One electron on the bare nuclei of C₅H₆N₂O (SMILES CC(=O)c1ncc[nH]1)

The 14 nuclei of C₅H₆N₂O are fixed by this idealized Z-matrix, in bohr and degrees:
C1
C2 C1 2.85
O3 C2 2.35 C1 121
C4 C2 2.75 C1 117 O3 180
N5 C4 2.5 C2 125 C1 0
C6 N5 2.6 C4 106 C2 180
C7 C6 2.6 N5 111 C4 0
N8 C7 2.6 C6 105 N5 0
H9 C1 2.05 C2 110 O3 −120
H10 C1 2.05 C2 110 O3 0
H11 C1 2.05 C2 110 O3 120
H12 C6 2.05 N5 121 C4 180
H13 C7 2.05 C6 133 N5 180
H14 N8 1.9 C4 124 C2 0
One nonrelativistic electron in ℝ³ has H = −½Δ − Σ Zᵢ/rᵢ in atomic units. We enclose the deepest levels of this ion, C₅H₆N₂O⁵⁷⁺.

Bounds are rounded outwards (lower ones down, upper ones up). Percentages come from the printed numbers.

Near a nucleus Z, the other 13 attract by Φ + U₁ + U₂ + …, where the multipole Uₗ has the angular mean square (Mₗrˡ)²/(2l+1), so M₁ is the field. Its 1s level should be near e = −Z²/2 − Φ. Distances are shown rounded, but all sums use them unrounded.
C1: Φ = 6/2.85 + 8/4.53 + 6/4.78 + 7/5.50 + 6/8.05 + 6/8.94 + 7/7.26 + 3×1/2.05 + 1/9.51 + 1/10.9 + 1/8.09 ≈ 10.564, so e ≈ −28.564. The fields, 0.74 from C2, 0.39 from O3, 0.26 from C4, 0.24 from H9 and 9 more, combine to M₁ = 1.50; M₂ = 0.269 and M₃ = 0.203.
C2: Φ = 6/2.85 + 8/2.35 + 6/2.75 + 7/4.66 + 6/6.75 + 6/6.88 + 7/4.76 + 3×1/4.04 + 1/8.59 + 1/8.72 + 1/5.30 ≈ 13.587, so e ≈ −31.587. The fields, 1.4 from O3, 0.79 from C4, 0.74 from C1, 0.32 from N5 and 9 more, combine to M₁ = 0.664; M₂ = 0.741 and M₃ = 0.383.
O3: Φ = 6/4.53 + 6/2.35 + 6/4.46 + 7/6.77 + 6/8.51 + 6/8.001 + 7/5.49 + 2×1/5.86 + 1/4.76 + 1/10.5 + 1/9.55 + 1/5.18 ≈ 9.929, so e ≈ −41.929. The fields, 1.1 from C2, 0.30 from C4, 0.29 from C1, 0.23 from N8 and 9 more, combine to M₁ = 2.10; M₂ = 0.568 and M₃ = 0.203.
C4: Φ = 6/4.78 + 6/2.75 + 8/4.46 + 7/2.5 + 6/4.07 + 6/4.22 + 7/2.63 + 2×1/5.29 + 1/6.50 + 1/6.02 + 1/6.17 + 1/4.01 ≈ 14.700, so e ≈ −32.700. The fields, 1.1 from N5, 1.0 from N8, 0.79 from C2, 0.40 from O3 and 9 more, combine to M₁ = 0.502; M₂ = 0.760 and M₃ = 0.322.
N5: Φ = 6/5.50 + 6/4.66 + 8/6.77 + 6/2.5 + 6/2.6 + 6/4.29 + 7/4.21 + 2×1/5.44 + 1/7.52 + 1/4.06 + 1/6.30 + 1/6.01 ≈ 12.406, so e ≈ −36.906. The fields, 0.96 from C4, 0.89 from C6, 0.40 from N8, 0.33 from C7 and 9 more, combine to M₁ = 1.96; M₂ = 0.549 and M₃ = 0.233.
C6: Φ = 6/8.05 + 6/6.75 + 8/8.51 + 6/4.07 + 7/2.6 + 6/2.6 + 7/4.13 + 2×1/7.95 + 1/10.0 + 1/2.05 + 1/4.27 + 1/5.99 ≈ 11.984, so e ≈ −29.984. The fields, 1.0 from N5, 0.89 from C7, 0.41 from N8, 0.36 from C4 and 9 more, combine to M₁ = 1.95; M₂ = 0.558 and M₃ = 0.262.
C7: Φ = 6/8.94 + 6/6.88 + 8/8.001 + 6/4.22 + 7/4.29 + 6/2.6 + 7/2.6 + 2×1/9.16 + 1/10.7 + 1/4.19 + 1/2.05 + 1/4.06 ≈ 11.883, so e ≈ −29.883. The fields, 1.0 from N8, 0.89 from C6, 0.38 from N5, 0.34 from C4 and 9 more, combine to M₁ = 1.99; M₂ = 0.554 and M₃ = 0.256.
N8: Φ = 6/7.26 + 6/4.76 + 8/5.49 + 6/2.63 + 7/4.21 + 6/4.13 + 6/2.6 + 2×1/7.81 + 1/8.78 + 1/6.13 + 1/4.08 + 1/1.9 ≈ 12.558, so e ≈ −37.058. The fields, 0.89 from C7, 0.87 from C4, 0.40 from N5, 0.35 from C6 and 9 more, combine to M₁ = 1.65; M₂ = 0.572 and M₃ = 0.246.

Cutting space into disjoint balls and their exterior, with Neumann conditions, lowers every level. For a nucleus alone in a ball of radius d, the slopes of hydrogen's regular s and p solutions at Zd give floors, in units of Z²: O (d = 1) has its first two levels above −0.501×64 and −0.159×64; N (d = 0.8) has its first two levels above −0.503×49 and −0.181×49; C (d = 0.8) has its first two levels above −0.509×36 and −0.193×36; H (d = 0.6) has no level under −2.557. In C4's ball the others attract by at most Σ Z/(distance − 0.8) ≈ 6/3.98 + 6/1.95 + 8/3.66 + 7/1.7 + 6/3.27 + 6/3.42 + 7/1.83 + 2×1/4.49 + 1/5.70 + 1/5.22 + 1/5.37 + 1/3.21, which rounds up to 19.7. The exterior's potential is harmonic, so it is lowest on some ball's surface. For each ball, here are that attraction, the floors under its first two levels, and the floor under the potential on its surface.
ball | others | first | second | surface
C1 | 13.5 | −31.9 | −20.5 | −21.0
C2 | 18.2 | −36.6 | −25.2 | −25.7
O3 | 13.5 | −45.6 | −23.7 | −21.5
C4 | 19.7 | −38.1 | −26.7 | −27.2
N5 | 16.1 | −40.8 | −25.0 | −24.9
C6 | 15.8 | −34.2 | −22.8 | −23.3
C7 | 15.6 | −34.0 | −22.6 | −23.1
N8 | 16.5 | −41.2 | −25.4 | −25.3
H14 (the worst H) | 15.9 | −18.5 | – | −17.6
So at most 8 levels lie under ρ = −27.2, set by C4's surface, and the ground energy is at least −45.6, against −1682 for the united atom.

With that count, Temple's lower bound lies about σ²/(−27.2 − e) under the energy of a trial function with variance σ². A plain 1s has σ² ≈ M₁²/Z² + 9M₂²/2Z⁴ + 45M₃²/Z⁶. The factor 1 + Σ Uₗ(1/(lZ²) + r/((l+1)Z)), over l ≤ L, cancels those multipoles and gains about 9M₁²/4Z⁴ + 15M₂²/2Z⁶ + 525M₃²/8Z⁸.
C1: σ² ≈ 1.50²/36 + 0.269²/288 + 0.203²/1037 ≈ 0.063, and with every remainder bounded it is at most 0.064, costing 0.064/1.36 = 0.047. Polarizing gains 0.0039 + 1.2×10⁻⁵ + 1.6×10⁻⁶, and leaves σ² ≤ 0.00069, 0.00021, 0.00016 for L = 1, 2, 3.
C2: σ² ≈ 0.664²/36 + 0.741²/288 + 0.383²/1037 ≈ 0.014, and with every remainder bounded it is at most 0.015, costing 0.015/4.39 = 0.0034. Polarizing gains 0.00077 + 8.8×10⁻⁵ + 5.7×10⁻⁶, and leaves σ² ≤ 0.0022, 0.00020, 2.8×10⁻⁵ for L = 1, 2, 3.
O3: σ² ≈ 2.10²/64 + 0.568²/910 + 0.203²/5825 ≈ 0.069, and with every remainder bounded it is at most 0.070, costing 0.070/14.7 = 0.0048. Polarizing gains 0.0024 + 9.2×10⁻⁶ + 1.6×10⁻⁷, and leaves σ² ≤ 0.00057, 5.7×10⁻⁵, 4.7×10⁻⁵ for L = 1, 2, 3.
C4: σ² ≈ 0.502²/36 + 0.760²/288 + 0.322²/1037 ≈ 0.0091, and with every remainder bounded it is at most 0.0093, costing 0.0093/5.50 = 0.0017. Polarizing gains 0.00044 + 9.3×10⁻⁵ + 4.1×10⁻⁶, and leaves σ² ≤ 0.0023, 0.00014, 1.8×10⁻⁵ for L = 1, 2, 3.
N5: σ² ≈ 1.96²/49 + 0.549²/534 + 0.233²/2614 ≈ 0.079, and with every remainder bounded it is at most 0.080, costing 0.080/9.71 = 0.0082. Polarizing gains 0.0036 + 1.9×10⁻⁵ + 6.2×10⁻⁷, and leaves σ² ≤ 0.00081, 0.00014, 0.00011 for L = 1, 2, 3.
C6: σ² ≈ 1.95²/36 + 0.558²/288 + 0.262²/1037 ≈ 0.11, and with every remainder bounded it is at most 0.11, costing 0.11/2.78 = 0.040. Polarizing gains 0.0066 + 5.0×10⁻⁵ + 2.7×10⁻⁶, and leaves σ² ≤ 0.0020, 0.00046, 0.00038 for L = 1, 2, 3.
C7: σ² ≈ 1.99²/36 + 0.554²/288 + 0.256²/1037 ≈ 0.11, and with every remainder bounded it is at most 0.12, costing 0.12/2.68 = 0.045. Polarizing gains 0.0069 + 4.9×10⁻⁵ + 2.6×10⁻⁶, and leaves σ² ≤ 0.0021, 0.00048, 0.00041 for L = 1, 2, 3.
N8: σ² ≈ 1.65²/49 + 0.572²/534 + 0.246²/2614 ≈ 0.056, and with every remainder bounded it is at most 0.057, costing 0.057/9.86 = 0.0058. Polarizing gains 0.0026 + 2.1×10⁻⁵ + 6.9×10⁻⁷, and leaves σ² ≤ 0.00081, 8.3×10⁻⁵, 5.5×10⁻⁵ for L = 1, 2, 3.

Lehmann's method treats the 8 functions together: if (H−λ)(H−ρ) is negative on the span of m of them, m levels lie between λ and ρ. Terms between sites are bounded by Cauchy–Schwarz. This and Ritz's upper bounds take 1.3 s of interval arithmetic. The table has each level's enclosure without polarization, its widths before rounding as L grows, and the best enclosure.
level | near | L=0 | widths at L=1, 2, 3 | best | width/Φ
1 | O3 | [−41.9335, −41.9286] | 4×10⁻⁵, 3×10⁻⁶, 3×10⁻⁶ | [−41.931130, −41.931126] | 4×10⁻⁵%
2 | N8 | [−37.0642, −37.0583] | 8×10⁻⁵, 8×10⁻⁶, 5×10⁻⁶ | [−37.060958, −37.060952] | 5×10⁻⁵%
3 | N5 | [−36.9140, −36.9056] | 8×10⁻⁵, 1×10⁻⁵, 9×10⁻⁶ | [−36.909344, −36.909334] | 8×10⁻⁵%
4 | C4 | [−32.7018, −32.7000] | 0.0004, 2×10⁻⁵, 4×10⁻⁶ | [−32.700573, −32.700568] | 3×10⁻⁵%
5 | C2 | [−31.5908, −31.5874] | 0.0005, 5×10⁻⁵, 7×10⁻⁶ | [−31.588284, −31.588276] | 6×10⁻⁵%
6 | C6 | [−30.024, −29.984] | 0.0007, 0.0002, 0.0001 | [−29.9914, −29.9911] | 0.003%
7 | C7 | [−29.925, −29.883] | 0.0008, 0.0002, 0.0002 | [−29.8904, −29.8901] | 0.003%
8 | C1 | [−28.611, −28.563] | 0.0005, 0.0001, 0.0001 | [−28.5678, −28.5676] | 0.002%

The N levels spread over at least 0.151, from N8 up to N5. The C levels spread over at least 4.13, from C4 up to C1. To more digits C7's e is in [−29.8832605, −29.8832604], so level 7 lies between 0.00683 and 0.00714 below it. The balls' −45.6 was 8.7% too low.